Local energies for the transverse-field Ising model on an open chain of four sites

The bonds ⟨ij⟩ are 1–2, 2–3, 3–4. With Pauli matrices, H = Σ J ZᵢZⱼ − Σ h Xᵢ. Enclose the lowest eigenvalue E₀ for
  (a) J = −3; h = 2
  (b) J = −2; h = 1
  (c) J = −1; h = 2

Bounds are rounded outwards (lower ones down, upper ones up). Percentages come from the rounded numbers as printed.

(a) No off-diagonal element is positive, so by Perron–Frobenius some ground state is nonnegative and has every symmetry. Up to the site permutation (1 4)(2 3), and flipping all spins, the amplitudes (with their weights) are ψ₁ on ↑↑↑↑ (2), ψ₂ on ↓↑↑↑ (4), ψ₃ on ↑↓↑↑ (4), ψ₄ on ↓↓↑↑ (2), ψ₅ on ↓↑↓↑ (2), ψ₆ on ↓↑↑↓ (2). The weight w counts the configurations that share an amplitude. H is symmetric for the squared norm Σ wψ², and ⟨H⟩ = Σ wψ(Hψ)/Σ wψ². On the amplitudes, H acts as
  (Hψ)₁ = −9ψ₁ − 4ψ₂ − 4ψ₃
  (Hψ)₂ = −2ψ₁ − 3ψ₂ − 2ψ₄ − 2ψ₅ − 2ψ₆
  (Hψ)₃ = −2ψ₁ + 3ψ₃ − 2ψ₄ − 2ψ₅ − 2ψ₆
  (Hψ)₄ = −4ψ₂ − 4ψ₃ − 3ψ₄
  (Hψ)₅ = −4ψ₂ − 4ψ₃ + 9ψ₅
  (Hψ)₆ = −4ψ₂ − 4ψ₃ + 3ψ₆
The row sums are −17, −11, −5, −11, 1, −5, so E₀ ≥ −17 (Gershgorin).

For any positive ψ, the lowest level is a weighted average of the entry-by-entry ratios Hψ/ψ, as the overlap of ψ with that nonnegative ground state shows. So the least ratio is a lower bound (Barta), while ⟨H⟩ is an upper bound. ψ = (6, 3, 2, 3, 1, 2) gives Hψ = (−74, −33, −18, −29, −11, −14), with ratios of about −12.33, −11, −9, −9.67, −11, −7. The least gives E₀ ≥ −37/3 ≥ −12.3334, and ⟨H⟩ = (−888 − 396 − 144 − 174 − 22 − 56)/(72 + 36 + 16 + 18 + 2 + 8) = −210/19 ≤ −11.0526.

ψ = (20, 8, 5, 7, 3, 4) gives Hψ = (−232, −92, −53, −73, −25, −40), with ratios of about −11.6, −11.5, −10.6, −10.43, −8.33, −10. The least gives E₀ ≥ −58/5 = −11.6, and ⟨H⟩ = (−9280 − 2944 − 1060 − 1022 − 150 − 320)/(800 + 256 + 100 + 98 + 18 + 32) = −1847/163 ≤ −11.3312.

ψ = (90, 34, 20, 26, 11, 15) gives Hψ = (−1026, −386, −224, −294, −117, −171), with ratios of about −11.4, −11.35, −11.2, −11.31, −10.64, −11.4. The least gives E₀ ≥ −57/5 = −11.4, and ⟨H⟩ = (−184680 − 52496 − 17920 − 15288 − 2574 − 5130)/(16200 + 4624 + 1600 + 1352 + 242 + 450) ≤ −11.3653.

Hence −11.4 ≤ E₀ ≤ −11.3653, a gap of 1.5% of the trial energy's depth below the best unsymmetrized configuration (at −9). Numerically (uncertified) E₀ ≈ −11.3660, so the lower bound has 98% of the slack.

(b) Now
  (Hψ)₁ = −6ψ₁ − 2ψ₂ − 2ψ₃
  (Hψ)₂ = −ψ₁ − 2ψ₂ − ψ₄ − ψ₅ − ψ₆
  (Hψ)₃ = −ψ₁ + 2ψ₃ − ψ₄ − ψ₅ − ψ₆
  (Hψ)₄ = −2ψ₂ − 2ψ₃ − 2ψ₄
  (Hψ)₅ = −2ψ₂ − 2ψ₃ + 6ψ₅
  (Hψ)₆ = −2ψ₂ − 2ψ₃ + 2ψ₆
The row sums are −10, −6, −2, −6, 2, −2, so E₀ ≥ −10.

ψ = (5, 2, 1, 2, 1, 1) gives Hψ = (−36, −13, −7, −10, 0, −4), with ratios −7.2, −6.5, −7, −5, 0, −4. The least gives E₀ ≥ −36/5 = −7.2, and ⟨H⟩ = (−360 − 104 − 28 − 40 − 8)/(50 + 16 + 4 + 8 + 2 + 2) = −270/41 ≤ −6.5853.

ψ = (10, 3, 2, 2, 1, 2) gives Hψ = (−70, −21, −11, −14, −4, −6), with ratios −7, −7, −5.5, −7, −4, −3. The least gives E₀ ≥ −7, and ⟨H⟩ = (−1400 − 252 − 88 − 56 − 8 − 24)/(200 + 36 + 16 + 8 + 2 + 8) = −914/135 ≤ −6.7703.

ψ = (72, 20, 11, 13, 5, 7) gives Hψ = (−494, −137, −75, −88, −32, −48), with ratios of about −6.86, −6.85, −6.82, −6.77, −6.4, −6.86. The least gives E₀ ≥ −247/36 ≥ −6.8612, and ⟨H⟩ = (−71136 − 10960 − 3300 − 2288 − 320 − 672)/(10368 + 1600 + 484 + 338 + 50 + 98) ≤ −6.8539.

Hence −6.8612 ≤ E₀ ≤ −6.8539, a gap of 0.85% of the trial energy's depth below the best unsymmetrized configuration (at −6). Numerically E₀ ≈ −6.85407, so the lower bound has 98% of the slack.

(c) Now
  (Hψ)₁ = −3ψ₁ − 4ψ₂ − 4ψ₃
  (Hψ)₂ = −2ψ₁ − ψ₂ − 2ψ₄ − 2ψ₅ − 2ψ₆
  (Hψ)₃ = −2ψ₁ + ψ₃ − 2ψ₄ − 2ψ₅ − 2ψ₆
  (Hψ)₄ = −4ψ₂ − 4ψ₃ − ψ₄
  (Hψ)₅ = −4ψ₂ − 4ψ₃ + 3ψ₅
  (Hψ)₆ = −4ψ₂ − 4ψ₃ + ψ₆
The row sums are −11, −9, −7, −9, −5, −7, so E₀ ≥ −11.

ψ = (4, 3, 3, 3, 2, 3) gives Hψ = (−36, −27, −21, −27, −18, −21), with ratios −9, −9, −7, −9, −9, −7. The least gives E₀ ≥ −9, and ⟨H⟩ = (−288 − 324 − 252 − 162 − 72 − 126)/(32 + 36 + 36 + 18 + 8 + 18) = −306/37 ≤ −8.2702.

ψ = (18, 14, 11, 14, 9, 11) gives Hψ = (−154, −118, −93, −114, −73, −89), with ratios of about −8.56, −8.43, −8.45, −8.14, −8.11, −8.09. The least gives E₀ ≥ −77/9 ≥ −8.5556, and ⟨H⟩ = (−5544 − 6608 − 4092 − 3192 − 1314 − 1958)/(648 + 784 + 484 + 392 + 162 + 242) = −5677/678 ≤ −8.3731.

ψ = (57, 43, 34, 42, 27, 33) gives Hψ = (−479, −361, −284, −350, −227, −275), with ratios of about −8.40, −8.40, −8.35, −8.33, −8.41, −8.33. The least gives E₀ ≥ −227/27 ≥ −8.4075, and ⟨H⟩ = (−54606 − 62092 − 38624 − 29400 − 12258 − 18150)/(6498 + 7396 + 4624 + 3528 + 1458 + 2178) ≤ −8.3766.

Hence −8.4075 ≤ E₀ ≤ −8.3766, a gap of 0.57% of the trial energy's depth below the best unsymmetrized configuration (at −3). Numerically E₀ ≈ −8.3768, so the lower bound has over 99% of the slack.